Anticommutation bounds for Ising bonds with mixed axes in a field on a chain of three edge-sharing tetrahedra

With Pauli matrices X, Y, Z on 8 sites, H is the sum of
−XᵢXⱼ on i–j = 1–2, 1–3, 1–4, 2–3, 2–4, 3–5, 3–6, 4–5, 4–6, 5–7, 5–8, 6–7, 6–8, 7–8
−ZᵢZⱼ on i–j = 3–4, 5–6
−Zᵢ on every site
Bound its lowest eigenvalue E₀.

Bounds, including those on the stars' eigenvalues, are rounded outwards (lower ones down, upper ones up). Percentages come from the printed bounds.

The 24 terms alone give E₀ ≥ −24×1 = −24. If strings P anticommute in pairs, (Σ cP)² = Σ c². Split H into such groups, and add up their minima:
  −X₁X₂ − Z₁ ≥ −√2
  −X₁X₄ − Z₃Z₄ ≥ −√2
  −X₂X₄ − Z₂ ≥ −√2
  −X₃X₅ − Z₃ ≥ −√2
  −X₃X₆ − Z₆ ≥ −√2
  −X₄X₅ − Z₅Z₆ ≥ −√2
  −X₄X₆ − Z₄ ≥ −√2
  −X₅X₇ − Z₅ ≥ −√2
  −X₆X₈ − Z₈ ≥ −√2
  −X₇X₈ − Z₇ ≥ −√2
  the 4 terms left, one by one, ≥ −4
So E₀ ≥ −10×√2 − 4×1 ≥ −18.143.

Halving some terms between two groups does better:
  −X₁X₂ − 0.5Z₂ ≥ −√1.25
  −X₁X₃ − Z₁ ≥ −√2
  −X₁X₄ − 0.5Z₃Z₄ ≥ −√1.25
  −X₂X₃ − 0.5Z₂ ≥ −√1.25
  −X₂X₄ − Z₄ ≥ −√2
  −X₃X₅ − 0.5Z₃Z₄ ≥ −√1.25
  −X₃X₆ − Z₃ ≥ −√2
  −X₄X₅ − 0.5Z₅ ≥ −√1.25
  −X₄X₆ − 0.5Z₆ ≥ −√1.25
  −X₅X₇ − 0.5Z₅ ≥ −√1.25
  −X₅X₈ − Z₅Z₆ ≥ −√2
  −X₆X₇ − Z₇ ≥ −√2
  −X₆X₈ − 0.5Z₆ ≥ −√1.25
  −X₇X₈ − Z₈ ≥ −√2
So E₀ ≥ −8×√1.25 − 6×√2 ≥ −17.430.

Or split H into stars, each with the field on a site and half of each of its bonds. Their lowest eigenvalues are at least −1.803 for {1,2,7,8} and −2.501 for {3,4,5,6}, so E₀ ≥ −17.216.

From above, take a stabilizer state with X₁X₂ = X₁X₃ = X₁X₄ = X₃X₅ = X₃X₆ = X₅X₇ = X₅X₈ = +1. Then X₂X₃ = X₁X₂·X₁X₃ = +1, X₂X₄ = X₁X₂·X₁X₄ = +1, X₄X₅ = X₁X₃·X₁X₄·X₃X₅ = +1, X₄X₆ = X₁X₃·X₁X₄·X₃X₆ = +1, X₆X₇ = X₃X₅·X₃X₆·X₅X₇ = +1, X₆X₈ = X₃X₅·X₃X₆·X₅X₈ = +1 and X₇X₈ = X₅X₇·X₅X₈ = +1. The other 10 terms average 0, as each anticommutes with one of these (Z₃Z₄ with X₁X₃, Z₅Z₆ with X₃X₅, Z₁ with X₁X₂, Z₂ with X₁X₂, Z₃ with X₁X₃, Z₄ with X₁X₄, Z₅ with X₃X₅, Z₆ with X₃X₆, …). So E₀ ≤ −14×1 = −14.

Diagonalization certifies −15.47826 ≤ E₀ ≤ −15.47825. Relative to that upper bound, the groups are 13% off, the stars 11% and the stabilizer state 9.6%. A moment bound minimizes ⟨H⟩ requiring only ⟨O†O⟩ ≥ 0, for O in the span of 1 and:
  the 24 single Paulis (20 moments after symmetry): E₀ ≥ −17.376, 12% off
  the 24 terms, knowing only which anticommute (Lovász): E₀ ≥ −17.205, 11% off
  the terms, with their true products (36 moments): E₀ ≥ −16.262, 5.1% off
  + all strings on a site or bond (181 moments, 0.3 s): E₀ ≥ −15.514, 0.23% off
  + products of touching terms (198 moments, 0.3 s): E₀ ≥ −15.492, 0.089% off
  + products of any two terms (402 moments, 4 s): E₀ ≥ −15.47826, <0.001% off

Uncertified means of each type of term:
term | Lovász | last relaxation | a ground state
XX | 0.814 | 0.871 | 0.871
ZZ | 0.581 | 0.232 | 0.232
Z | 0.581 | 0.352 | 0.352